Barta bounds for the 3pπ level of ClC²²⁺ at R = 0.8

An electron in ℝ³ has H = −½Δ − 17/r_A − 6/r_B in atomic units, with A and B fixed 0.8 apart. With ξ = (r_A+r_B)/0.8 and η = (r_B−r_A)/0.8, 3pπ is ρe^(iφ)f(ξ)g(η), in cylindrical ρ and φ, where f has one node and g has no node. We enclose its energy E without any integral.

Bounds are rounded outwards (lower ones down, upper ones up). Gaps come from the printed bounds.

For E = −(25/8)p², 2r_Ar_B(H−E) acts on fg as the sum of
X = −(ξ²−1)∂² − 4ξ∂ + p²(ξ²−1) − 18.4ξ and Y = −(1−η²)∂² + 4η∂ + p²(1−η²) − 8.8η.
X's second eigenvalue α and Y's lowest β grow with p and cancel at 3pπ, so α + β ≥ 0 at some p proves E ≥ −(25/8)p². Barta's inequality, applied between the nodes, keeps them within the ranges of Xf/f and Yg/g for trial functions with the right numbers of nodes. These ratios have poles unless Xf and Yg vanish at the nodes.

From below, take p = 2.63, t = (ξ−1)/(ξ+1) in [0,1), and f = (ξ+1)^(1.5) e^(−2.63ξ)h(t). Then Xf/f has the term (5.26×3.5 − 18.4)ξ ≥ 0.01, and the rest is −10.89 − 3.75t − [t(1−t)²h″ + (2 − 9.52t − 3t²)h′]/h. Put h = (t−0.199)exp(∫v dt) with v ≈ 0.0520, which makes Xf vanish at 0.199. That makes the rest
−0.9438 − 0.0701t + 0.0574t² − 0.0027t³,
whose turning and end values are −0.9438 at t = 0, −0.9659 at 0.64 and −0.9592 at 1. Adding the ξ term's 0.01, α ≥ −0.956.
Put g = exp(∫v dη) with v = 2.23 + 0.29η. Then Yg/g = 6.9169 − 8.8η − 6.9169η² − (1−η²)(5.2629 + 1.2934η + 0.0841η²) + 4η(2.23 + 0.29η)
= 1.654 − 1.1734η − 0.5781η² + 1.2934η³ + 0.0841η⁴,
whose turning and end values are 1.0400 at η = −1, 1.9517 at −0.43, 1.0131 at 0.69 and 1.2800 at 1. So β ≥ 1.013, α + β ≥ 0.057, and E ≥ −(25/8)(2.63)² ≥ −21.62. Here and below, coefficients are shown rounded, but each step and value uses the exact ones.

From above, take p = 2.61, and f = (ξ+1)^(1.52) e^(−2.61ξ)h(t). Then Xf/f has the term (5.22×3.52 − 18.4)ξ ≤ −0.0256, and the rest is −10.9744 − 3.8304t − [t(1−t)²h″ + (2 − 9.4t − 3.04t²)h′]/h. Put h = (t−0.201)exp(∫v dt) with v ≈ 0.0476, which makes Xf vanish at 0.201. That makes the rest
−1.1194 − 0.1738t + 0.0541t² − 0.0023t³,
which runs from −1.1194 at t = 0 to −1.2414 at 1. Adding the ξ term's −0.0256, α ≤ −1.144.
Put g = exp(∫v dη) with v = 2.4 + 0.07η. Then Yg/g = 6.8121 − 8.8η − 6.8121η² − (1−η²)(5.83 + 0.336η + 0.0049η²) + 4η(2.4 + 0.07η)
= 0.9821 + 0.464η − 0.707η² + 0.336η³ + 0.0049η⁴,
whose turning and end values are −0.5200 at η = −1, 1.0798 at 0.53, 1.0746 at 0.84 and 1.0800 at 1. So β ≤ 1.080, α + β ≤ −0.064, and E ≤ −(25/8)(2.61)² ≤ −21.28.

At p = 2.63, α's floor −0.956 becomes −5.62 with the node 0.199 at 0.189 and −2.24 with the node 0.199 at 0.209. At p = 2.63, β's floor 1.013 becomes −7.64 without the coefficient 2.23 and −0.12 without the coefficient 0.29. Without (ξ+1)^(1.5), Xf/f would fall like −7.88ξ and give no bound.

Tuning p, the nodes and the polynomials in the two exponents, of the listed degrees in t and η, gives these bounds on E. It starts from a fit to the finite-difference results below. The slack is how far the floors lie under α and β at the true p.
degrees | lower | upper | gap/(−E) | slack under α, β | time
1, 0 | −37.4 | −13.5 | 112% | 0.002, 10 | 50 ms
1, 1 | −22.9 | −21.3 | 7.5% | 0.002, 1 | 50 ms
2, 2 | −21.54 | −21.41 | 0.61% | 7×10⁻⁵, 0.1 | 70 ms
2, 3 | −21.444 | −21.421 | 0.11% | 7×10⁻⁵, 0.02 | 60 ms
3, 4 | −21.4264 | −21.4233 | 0.014% | <10⁻⁶, 0.002 | 70 ms
4, 6 | −21.424046 | −21.423964 | 0.00038% | <10⁻⁶, 5×10⁻⁵ | 0.1 s
5, 8 | −21.4239983 | −21.4239964 | 8.9×10⁻⁶% | <10⁻⁶, <10⁻⁶ | 0.2 s

Finite differences, uncertified, give E ≈ −21.4240 and α = −β ≈ −1.092, with f vanishing at t ≈ 0.200. At degree 2, the best Yg/g touches its floor at −1.00 (weight 0.07) and 0.70 (weight 0.93), the weights being the Lagrange multipliers of the search for the highest floor. As a distribution these have ⟨η⟩ = 0.58 and ⟨η²⟩ = 0.53, against the true 0.64 and 0.47.